# Turning a rounded numerical certificate into a proof: one N–H σ bond and one lone pair of fluoramine

Fluoramine (FH₂N, SMILES NF). Bond lengths in Å: N–H4 1.02. We keep 4 electrons in 3 localized RHF/6-31G orbitals, and freeze the other 14. Filled in the mean field: 1 = σ(N–H4), 2 = sp(N). Empty: 3 = σ*(N–H4).

H = Σ h_pq E_pq + ½ Σ (pq|rs) (E_pq E_rs − δ_qr E_ps), where E_pq = a†_p↑ a_q↑ + a†_p↓ a_q↓. It is defined by these rounded integrals, in units of 10 millihartree, with h_pq = h_qp and (pq|rs) = (qp|rs) = (rs|pq). Any others are zero.
h11 = −268, h22 = −235, h33 = −162, h12 = −17, h13 = −32, h23 = −5
(11|11) = 77, (11|22) = 53, (11|33) = 68, (22|22) = 77, (22|33) = 50, (33|33) = 66
(12|12) = 4, (13|13) = 17, (23|23) = 3
(11|12) = 1, (11|13) = 5, (11|23) = 3, (22|12) = 4, (22|13) = 14, (33|12) = 1, (33|13) = 1, (33|23) = 3
(12|13) = 2, (12|23) = 2, (13|23) = −1

Proved bounds are rounded outwards, and the gaps between them come from the printed numbers. Means, estimates and other approximate numbers below are rounded one at a time, so a list of them can miss its exact total in the last digit, and one that shows as zero may just be small.

Let E be the lowest energy of 4 electrons with total spin 0. A numerical solver can find a sum of squares that nearly equals H − L, but its output is inexact, so it proves nothing as it stands. The aim is to repair it while giving up as little of L as possible. We keep very few digits here, so that the cost of each step shows.

## A trial state

H is small enough to diagonalize numerically, so we use the ground state and its energy to choose a short trial state, allowing up to nine configurations and 30 determinants in all. For an upper bound, mix these configurations, where |↑↓2⟩ means a†_1↑ a†_2↓ a†_3↑ a†_3↓ acting on the vacuum, and so on:
φ1 = |220⟩
φ2 = |022⟩
φ3 = |↑↓2⟩ − |↓↑2⟩
φ4 = |202⟩
The determinant |220⟩ has the energy −2·268 − 2·235 + 77 + 77 + 4·53 − 2·4 = −648. By the Slater–Condon rules, the lower triangle of ⟨φi|H + 648|φj⟩ is
φ1: 0
φ2: 17, 191
φ3: 2, −20, 320
φ4: 3, 4, −26, 169
Take ψ = 100 φ1 − 9 φ2 − φ3 − 2 φ4. Then ⟨ψ|H + 648|ψ⟩ = −16053 and ⟨ψ|ψ⟩ = 10087, so E ≤ −648 − 16053/10087 ≤ −649.59.

## The solver's answer

Let e_pqrs = E_pq E_rs − δ_qr E_ps, n_p = E_pp and T_pq = E_pq + E_qp, with numbers in place of subscripts, as in e1123, let N count the electrons, and let S² be the square of their total spin. P_pp = a_p↓ a_p↑ and P_pq = a_q↓ a_p↑ + a_p↓ a_q↑ remove singlet pairs. R_pq = (√2 a_q↑ a_p↑, a_q↓ a_p↑ + a_q↑ a_p↓, √2 a_q↓ a_p↓) removes a triplet pair. Products of vectors are summed over their components. We give the solver a small penalty, refined over three runs, that favours using fewer operators. Here we let the solver use only the P and R and their adjoints. The solver says that H − L ≈ Σ G_XY X†Y + Z, with L = −649.63, where
Z = (N − 4)(−6.7 + 17 n1 + 29.5 n2 − 35.7 n3 − 8.8 T12 + 8.5 T13 + 2.3 T23) + 4.5 S²
vanishes on the states in question. G should be positive semidefinite, which would make the first part a sum of squares. It has these blocks, shown by their lower triangles.

Block 1:
P11: 1.1
P22: 0.2, 0
P33: 12.8, 2.6, 143.9
P12: −0.2, 0, −2, 0
P13: −0.7, −0.1, −7.8, 0.1, 0.4
P23: 0, 0, −0.4, 0, 0, 0

Block 2:
P11†: 48.7
P22†: 3.8, 24.8
P33†: 4.2, 0.4, 0.4
P12†: 10, 12.8, 1, 8.6
P13†: −2.8, 2.1, 0.3, 1.2, 54.9
P23†: 2, −2.3, 1.1, 3.7, 4.4, 33

Block 3:
R12†: 0.1
R13†: −0.7, 33.7
R23†: −1.7, 5.4, 25.5

## What is wrong with it

First, the identity isn't exact. To find the error ε = H − L − Z − Σ G X†Y, put everything in normal order, using
P_pr†P_qs = e_pqrs + e_psrq, halved for each P with two equal indices
R_pr†R_qs = e_pqrs − e_psrq
The adjoints of P and R give the same two-electron terms, along with one-electron terms and constants from their commutators. An operator and its adjoint have the same mean in a real state, so we count them together. For example, here are a few coefficients in H, less those in Z and in each block that has them:
e1111: 38.5 − 13.625 − 0.55 − 24.35 = −0.025
e1122: 53 − 44.25 − 8.6 − 0.1 = 0.05
e1123: 6 − 4.6 − 0.2 − 2.4 + 1.4 = 0.2
e1133: 68 + 20.95 − 0.4 − 54.9 − 33.7 = −0.05
e1331: 17 + 4.5 − 0.4 − 54.9 + 33.7 = −0.1
Altogether,
ε = 0.13 − 0.075 E11 − 0.4 E13 + 0.025 E22 − 0.4 E23 + 0.125 E33 − 0.025 e1111 + 0.05 e1122 + 0.2 e1123 − 0.05 e1133 + 0.2 e1322 − 0.1 e1331 − 0.025 e2222 − 0.05 e2233 − 0.075 e3333

Second, an optimal G has eigenvalues at zero, and rounding pushes some of them below it. The blocks' lowest eigenvalues, rounded down and checked exactly, are −0.105, −0.009 and −0.017.

## The crudest repair

The mean of each E is at most 2 in size, and that of each e at most 4. Adding up the sizes of the coefficients gives ε ≥ 0.13 − 2·1.025 − 4·0.775 = −5.02. A block whose lowest eigenvalue is −η is at least −η Σ X†X, and each X†X is at most its largest eigenvalue:
block 1: Σ X†X ≤ 1 + 1 + 1 + 2 + 2 + 2 = 9
block 2: Σ X†X ≤ 1 + 1 + 1 + 2 + 2 + 2 = 9
block 3: Σ X†X ≤ 6 + 6 + 6 = 18
So E ≥ −649.63 − 5.02 − 9·0.105 − 9·0.009 − 18·0.017 = −655.982.

## Using the number of pairs

That allows every term of ε to be as bad as the limits of 2 and 4 permit, all at once, although its mean in ψ is only about 0.13. A better way is to treat ε like a Hamiltonian. For a fixed number of particles it is a constant plus a sum over pairs, with its one-particle part shared among each particle's partners. So it is at least that constant, plus the number of singlet pairs times the lowest singlet eigenvalue of that two-particle matrix, and the same for triplets. Here the electrons form 3 singlet and 3 triplet pairs, and the 2 holes 1 and 0. With the eigenvalues rounded down,
by electrons, ε ≥ 0.13 − 3·0.257 − 3·0.025 = −0.716
by holes, ε ≥ 0.03 − 0.081 = −0.051

The same method applies to the sum of the terms −η Σ X†X, whose mean in ψ is about −0.43. By electrons, it is at least −0.387 − 3·0.142 + 3·0.052 = −0.657. By holes, it is at least −0.945 + 0.402 = −0.543. So E ≥ −649.63 − 0.051 − 0.543 = −650.224.

## Letting the pair blocks absorb the errors

An error only matters in the directions where G is nearly zero. Elsewhere G can absorb it for nothing. The blocks of P and R are themselves a two-particle matrix for electrons, and those of their adjoints are one for holes. So add ε, and the terms −η Σ X†X of all the other blocks, to one of these before taking its lowest eigenvalues.
With block 1, by electrons, the sum is at least −0.257 − 3·0.2 + 3·0.027 = −0.776.
With blocks 2 and 3, by holes, the sum is at least −0.915 + 0.534 = −0.381.
So E ≥ −649.63 − 0.381 = −650.011.
We try the remaining repairs only by holes.

## Raising only the cheap diagonal entries

Adding η to every diagonal entry of a block costs η times the mean of Σ X†X. It may be cheaper to raise only the entries that its negative directions need, and among those to prefer an X†X with a small mean in ψ.
In block 1 the means are about 0.99, 1.00, 0.01, 1.98, 0.00 and 0.02. Adding 0.07 for P11, 0.13 for P22, 0.06 for P12, 0.18 for P13 and 0.13 for P23 makes it positive.
With these in place of the terms in η, the sum by holes is at least −0.91 + 0.589 = −0.321. So E ≥ −649.63 − 0.321 = −649.951.

## Writing out the squares instead

Another way to make a block positive is to write it as explicit squares. Complete the square on its largest diagonal entry, round the coefficients, and repeat until only rounding errors are left. Squares are positive however they are rounded, and what is left of the block joins ε.
block 1: 144|P33 + 0.09 P11 + 0.02 P22 − 0.01 P12 − 0.05 P13|²
With no terms in η, the sum by holes is then at least −0.1428 − 0.38 = −0.5228. So E ≥ −649.63 − 0.5228 = −650.1528.

## What each repair costs

| repair | loss from L, in millihartree |
| --- | --- |
| adding up the sizes | 63.5 |
| counting pairs | 5.94 |
| absorbing the errors | 3.81 |
| raising only the cheap entries | 3.21 |
| writing out the squares | 5.23 |

## Result

So, rounding outwards, −649.96 ≤ E ≤ −649.59 is proved for this Hamiltonian. The window is 0.37 wide (about 3.7 millihartree). Diagonalizing in floating point gives E ≈ −649.63, which isn't part of the proof.

# The same method for one N–H σ bond and one lone pair of fluoramine with its N–H4 bond stretched to 1.45 Å

Fluoramine (FH₂N, SMILES NF), with its N–H4 bond stretched from 1.02 to 1.45 Å. We keep 4 electrons in 3 localized RHF/6-31G orbitals, and freeze the other 14. Filled in the mean field: 1 = σ(N–H4), 2 = sp(N). Empty: 3 = σ*(N–H4).

H = Σ h_pq E_pq + ½ Σ (pq|rs) (E_pq E_rs − δ_qr E_ps), where E_pq = a†_p↑ a_q↑ + a†_p↓ a_q↓. It is defined by these rounded integrals, in units of 10 millihartree, with h_pq = h_qp and (pq|rs) = (qp|rs) = (rs|pq). Any others are zero.
h11 = −215, h22 = −234, h33 = −165, h12 = −18, h13 = −35, h23 = −5
(11|11) = 60, (11|22) = 48, (11|33) = 57, (22|22) = 80, (22|33) = 47, (33|33) = 59
(12|12) = 3, (13|13) = 18, (23|23) = 3
(11|12) = 3, (11|13) = 5, (11|23) = 3, (22|12) = 2, (22|13) = 17, (33|12) = 2, (33|23) = 3
(12|13) = 1, (12|23) = 3

Let E be the lowest energy of 4 electrons with total spin 0.

## A trial state

H is small enough to diagonalize numerically, so we use the ground state and its energy to choose a short trial state, allowing up to nine configurations and 30 determinants in all. For an upper bound, mix these configurations, where |↑↓2⟩ means a†_1↑ a†_2↓ a†_3↑ a†_3↓ acting on the vacuum, and so on:
φ1 = |220⟩
φ2 = |022⟩
φ3 = |↑↓2⟩ − |↓↑2⟩
φ4 = |↑2↓⟩ − |↓2↑⟩
φ5 = |202⟩
The determinant |220⟩ has the energy −2·215 − 2·234 + 60 + 80 + 4·48 − 2·3 = −572. By the Slater–Condon rules, the lower triangle of ⟨φi|H + 572|φj⟩ is
φ1: 0
φ2: 18, 95
φ3: 0, −24, 180
φ4: 2, −8, 2, 126
φ5: 3, 3, −22, −6, 123
Take ψ = 100 φ1 − 19 φ2 − 3 φ3 − 3 φ4 − 3 φ5. Then ⟨ψ|H + 572|ψ⟩ = −37018 and ⟨ψ|ψ⟩ = 10406, so E ≤ −572 − 37018/10406 ≤ −575.55.

## The solver's answer

Here we let the solver use only the P and R and their adjoints. The solver says that H − L ≈ Σ G_XY X†Y + Z, with L = −575.59, where
Z = (N − 4)(−59.8 + 20.9 n1 + 20 n2 − 3.9 n3 − 8.5 T12 + 8.7 T13 + 2.6 T23) + 5.6 S²
vanishes on the states in question. G should be positive semidefinite, which would make the first part a sum of squares. It has these blocks, shown by their lower triangles.

Block 1:
P11: 2.6
P22: 0.4, 0.1
P33: 13.9, 2, 74.4
P12: −0.4, −0.1, −2.2, 0.1
P13: −1.2, −0.2, −6.5, 0.2, 0.6
P23: 0, 0, 0.2, 0, 0, 0

Block 2:
P11†: 24.1
P22†: 2.6, 48.4
P33†: 4.1, 1, 0.8
P12†: 11.9, 10.6, 2.2, 9.2
P13†: −2.5, 3.2, −2.2, 0.5, 32.7
P23†: 1, −2.6, 0.2, 5.7, 5.3, 21.2

Block 3:
R12†: 0.7
R13†: −0.3, 9.6
R23†: −2.6, 5.3, 12.5

## What is wrong with it

First, the identity isn't exact.
For example, here are a few coefficients in H, less those in Z and in each block that has them:
e1111: 30 − 16.7 − 1.3 − 12.05 = −0.05
e1122: 48 − 38.1 − 0.1 − 9.2 − 0.7 = −0.1
e1133: 57 − 14.2 − 0.6 − 32.7 − 9.6 = −0.1
e1331: 18 + 5.6 − 0.6 − 32.7 + 9.6 = −0.1
e2332: 3 + 5.6 − 21.2 + 12.5 = −0.1
Altogether,
ε = 0.09 + 0.2 E11 + 0.4 E12 − 0.2 E13 − 0.1 E33 − 0.05 e1111 − 0.1 e1122 − 0.1 e1133 − 0.2 e1223 − 0.2 e1233 − 0.1 e1331 − 0.05 e2222 − 0.1 e2332

Second, an optimal G has eigenvalues at zero, and rounding pushes some of them below it. The blocks' lowest eigenvalues, rounded down and checked exactly, are −0.052, −0.052 and 0.066.

## The crudest repair

Adding up the sizes of the coefficients gives ε ≥ 0.09 − 2·0.9 − 4·0.9 = −5.31. A block whose lowest eigenvalue is −η is at least −η Σ X†X, and each X†X is at most its largest eigenvalue:
block 1: Σ X†X ≤ 1 + 1 + 1 + 2 + 2 + 2 = 9
block 2: Σ X†X ≤ 1 + 1 + 1 + 2 + 2 + 2 = 9
So E ≥ −575.59 − 5.31 − 9·0.052 − 9·0.052 = −581.836.

## Using the number of pairs

That allows every term of ε to be as bad as the limits of 2 and 4 permit, all at once, although its mean in ψ is only about −0.11. A better way is to treat ε like a Hamiltonian. Here the electrons form 3 singlet and 3 triplet pairs, and the 2 holes 1 and 0. With the eigenvalues rounded down,
by electrons, ε ≥ 0.09 − 3·0.263 − 3·0.069 = −0.906
by holes, ε ≥ −0.31 + 0.026 = −0.284

The same method applies to the sum of the terms −η Σ X†X, whose mean in ψ is about −0.26. By electrons, it is at least −0.468 − 3·0.104 + 3·0.104 = −0.468. By holes, it is at least −0.468 + 0.104 = −0.364. So E ≥ −575.59 − 0.284 − 0.364 = −576.238.

## Letting the pair blocks absorb the errors

The blocks of P and R are themselves a two-particle matrix for electrons, and those of their adjoints are one for holes. So add ε, and the terms −η Σ X†X of all the other blocks, to one of these before taking its lowest eigenvalues.
With block 1, by electrons, the sum is at least −0.378 − 3·0.2 + 3·0.035 = −0.873.
With blocks 2 and 3, by holes, the sum is at least −0.778 + 0.426 = −0.352.
So E ≥ −575.59 − 0.352 = −575.942.
We try the remaining repairs only by holes.

## Raising only the cheap diagonal entries

In block 1 the means are about 0.96, 1.00, 0.04, 1.93, 0.01 and 0.07. Adding 0.07 for P11, 0.05 for P22, 0.01 for P12, 0.07 for P13 and 0.11 for P23 makes it positive.
With these in place of the terms in η, the sum by holes is at least −0.81 + 0.514 = −0.296. So E ≥ −575.59 − 0.296 = −575.886.

## Writing out the squares instead

block 1: 74.4|P33 + 0.19 P11 + 0.03 P22 − 0.03 P12 − 0.09 P13|²
With no terms in η, the sum by holes is then at least −0.302 + 0.045 = −0.257. So E ≥ −575.59 − 0.257 = −575.847.

## What each repair costs

| repair | loss from L, in millihartree |
| --- | --- |
| adding up the sizes | 62.5 |
| counting pairs | 6.48 |
| absorbing the errors | 3.52 |
| raising only the cheap entries | 2.96 |
| writing out the squares | 2.57 |

## Result

So, rounding outwards, −575.85 ≤ E ≤ −575.55 is proved for this Hamiltonian. The window is 0.30 wide (about 3.0 millihartree). Diagonalizing in floating point gives E ≈ −575.59, which isn't part of the proof.

# The same method for one N–H σ bond and one lone pair of fluoramine with its N–H4 bond stretched to 2.65 Å

Fluoramine (FH₂N, SMILES NF), with its N–H4 bond stretched from 1.02 to 2.65 Å. We keep 4 electrons in 3 localized RHF/6-31G orbitals, and freeze the other 14. Filled in the mean field: 1 = σ(N–H4), 2 = sp(N). Empty: 3 = σ*(N–H4).

H = Σ h_pq E_pq + ½ Σ (pq|rs) (E_pq E_rs − δ_qr E_ps), where E_pq = a†_p↑ a_q↑ + a†_p↓ a_q↓. It is defined by these rounded integrals, in units of 10 millihartree, with h_pq = h_qp and (pq|rs) = (qp|rs) = (rs|pq). Any others are zero.
h11 = −158, h22 = −231, h33 = −150, h12 = −5, h13 = −41, h23 = −3
(11|11) = 41, (11|22) = 42, (11|33) = 43, (22|22) = 80, (22|33) = 42, (33|33) = 46
(12|12) = 5, (13|13) = 21, (23|23) = 4
(11|12) = 2, (11|13) = 3, (11|23) = 2, (22|12) = −1, (22|13) = 21, (33|12) = 1, (33|23) = 2
(12|23) = 5

Let E be the lowest energy of 4 electrons with total spin 0.

## A trial state

H is small enough to diagonalize numerically, so we use the ground state and its energy to choose a short trial state, allowing up to nine configurations and 30 determinants in all. For an upper bound, mix these configurations, where |↑↓2⟩ means a†_1↑ a†_2↓ a†_3↑ a†_3↓ acting on the vacuum, and so on:
φ1 = |220⟩
φ2 = |022⟩
φ3 = |↑↓2⟩ − |↓↑2⟩
φ4 = |↑2↓⟩ − |↓2↑⟩
The determinant |220⟩ has the energy −2·158 − 2·231 + 41 + 80 + 4·42 − 2·5 = −499. By the Slater–Condon rules, the lower triangle of ⟨φi|H + 499|φj⟩ is
φ1: 0
φ2: 21, 23
φ3: 0, −8, 96
φ4: −2, −8, −2, 64
Take ψ = 50 φ1 − 30 φ2 − 2 φ3 − 2 φ4. Then ⟨ψ|H + 499|ψ⟩ = −43196 and ⟨ψ|ψ⟩ = 3416, so E ≤ −499 − 43196/3416 ≤ −511.64.

## The solver's answer

Here we let the solver use only the P and R and their adjoints. The solver says that H − L ≈ Σ G_XY X†Y + Z, with L = −511.67, where
Z = (N − 4)(−56.1 + 14.3 n1 + 7.5 n2 + 6.9 n3 − 1.1 T12 + 5.5 T13 + 2.7 T23) + 1.2 S²
vanishes on the states in question. G should be positive semidefinite, which would make the first part a sum of squares. It has these blocks, shown by their lower triangles.

Block 1:
P11: 11.8
P22: 0.2, 0
P33: 19.7, 0.3, 33.2
P12: −0.8, 0, −1.4, 0.1
P13: −2.4, 0, −4, 0.2, 0.5
P23: 0.1, 0, 0.1, 0, 0, 0

Block 2:
P11†: 2.5
P22†: 4.8, 66.8
P33†: 1.3, 3.7, 0.8
P12†: 4, 0.1, 1.4, 13.4
P13†: −0.1, 5, −1.4, −0.5, 21.8
P23†: −0.1, −2.7, −0.8, 10.3, 1.1, 16.7

Block 3:
R12†: 7.3
R13†: −0.3, 0.1
R23†: −5.3, 1.1, 11.5

## What is wrong with it

First, the identity isn't exact.
For example, here are a few coefficients in H, less those in Z and in each block that has them:
e1111: 20.5 − 13.4 − 5.9 − 1.25 = −0.05
e1112: 4 + 2.2 + 1.6 − 8 = −0.2
e1123: 4 − 5.4 − 0.4 + 1 + 0.6 = −0.2
e1233: 2 + 2.2 − 2.2 − 2.2 = −0.2
e1322: 42 − 11 − 20.6 − 10.6 = −0.2
Altogether,
ε = −0.03 + 0.4 E12 + 0.4 E13 + 0.4 E23 − 0.05 e1111 − 0.2 e1112 − 0.2 e1123 − 0.2 e1233 − 0.2 e1322 − 0.2 e1333

Second, an optimal G has eigenvalues at zero, and rounding pushes some of them below it. The blocks' lowest eigenvalues, rounded down and checked exactly, are −0.049, −0.065 and −0.014.

## The crudest repair

Adding up the sizes of the coefficients gives ε ≥ −0.03 − 2·1.2 − 4·1.05 = −6.63. A block whose lowest eigenvalue is −η is at least −η Σ X†X, and each X†X is at most its largest eigenvalue:
block 1: Σ X†X ≤ 1 + 1 + 1 + 2 + 2 + 2 = 9
block 2: Σ X†X ≤ 1 + 1 + 1 + 2 + 2 + 2 = 9
block 3: Σ X†X ≤ 6 + 6 + 6 = 18
So E ≥ −511.67 − 6.63 − 9·0.049 − 9·0.065 − 18·0.014 = −519.578.

## Using the number of pairs

That allows every term of ε to be as bad as the limits of 2 and 4 permit, all at once, although its mean in ψ is only about −0.11. A better way is to treat ε like a Hamiltonian. Here the electrons form 3 singlet and 3 triplet pairs, and the 2 holes 1 and 0. With the eigenvalues rounded down,
by electrons, ε ≥ −0.03 − 3·0.177 − 3·0.034 = −0.663
by holes, ε ≥ −0.13 − 0.128 = −0.258

The same method applies to the sum of the terms −η Σ X†X, whose mean in ψ is about −0.26. By electrons, it is at least −0.837 − 3·0.042 + 3·0.158 = −0.489. By holes, it is at least −0.441 + 0.066 = −0.375. So E ≥ −511.67 − 0.258 − 0.375 = −512.303.

## Letting the pair blocks absorb the errors

The blocks of P and R are themselves a two-particle matrix for electrons, and those of their adjoints are one for holes. So add ε, and the terms −η Σ X†X of all the other blocks, to one of these before taking its lowest eigenvalues.
With block 1, by electrons, the sum is at least −0.867 − 3·0.054 + 3·0.124 = −0.657.
With blocks 2 and 3, by holes, the sum is at least −0.571 + 0.227 = −0.344.
So E ≥ −511.67 − 0.344 = −512.014.
We try the remaining repairs only by holes.

## Raising only the cheap diagonal entries

In block 1 the means are about 0.73, 1.00, 0.27, 1.47, 0.01 and 0.53. Adding 0.03 for P22, 0.19 for P13 and 0.05 for P23 makes it positive.
With these in place of the terms in η, the sum by holes is at least −0.64 + 0.388 = −0.252. So E ≥ −511.67 − 0.252 = −511.922.

## Writing out the squares instead

block 1: 33.2|P33 + 0.59 P11 + 0.01 P22 − 0.04 P12 − 0.12 P13|² + 0.24|P11 + 0.02 P22 − 0.07 P12 − 0.2 P13 + 0.41 P23|²
With no terms in η, the sum by holes is then at least −0.094976 − 0.17 = −0.264976. So E ≥ −511.67 − 0.264976 = −511.934976.

## What each repair costs

| repair | loss from L, in millihartree |
| --- | --- |
| adding up the sizes | 79.1 |
| counting pairs | 6.33 |
| absorbing the errors | 3.44 |
| raising only the cheap entries | 2.52 |
| writing out the squares | 2.65 |

## Result

So, rounding outwards, −511.93 ≤ E ≤ −511.64 is proved for this Hamiltonian. The window is 0.29 wide (about 2.9 millihartree). Diagonalizing in floating point gives E ≈ −511.66, which isn't part of the proof.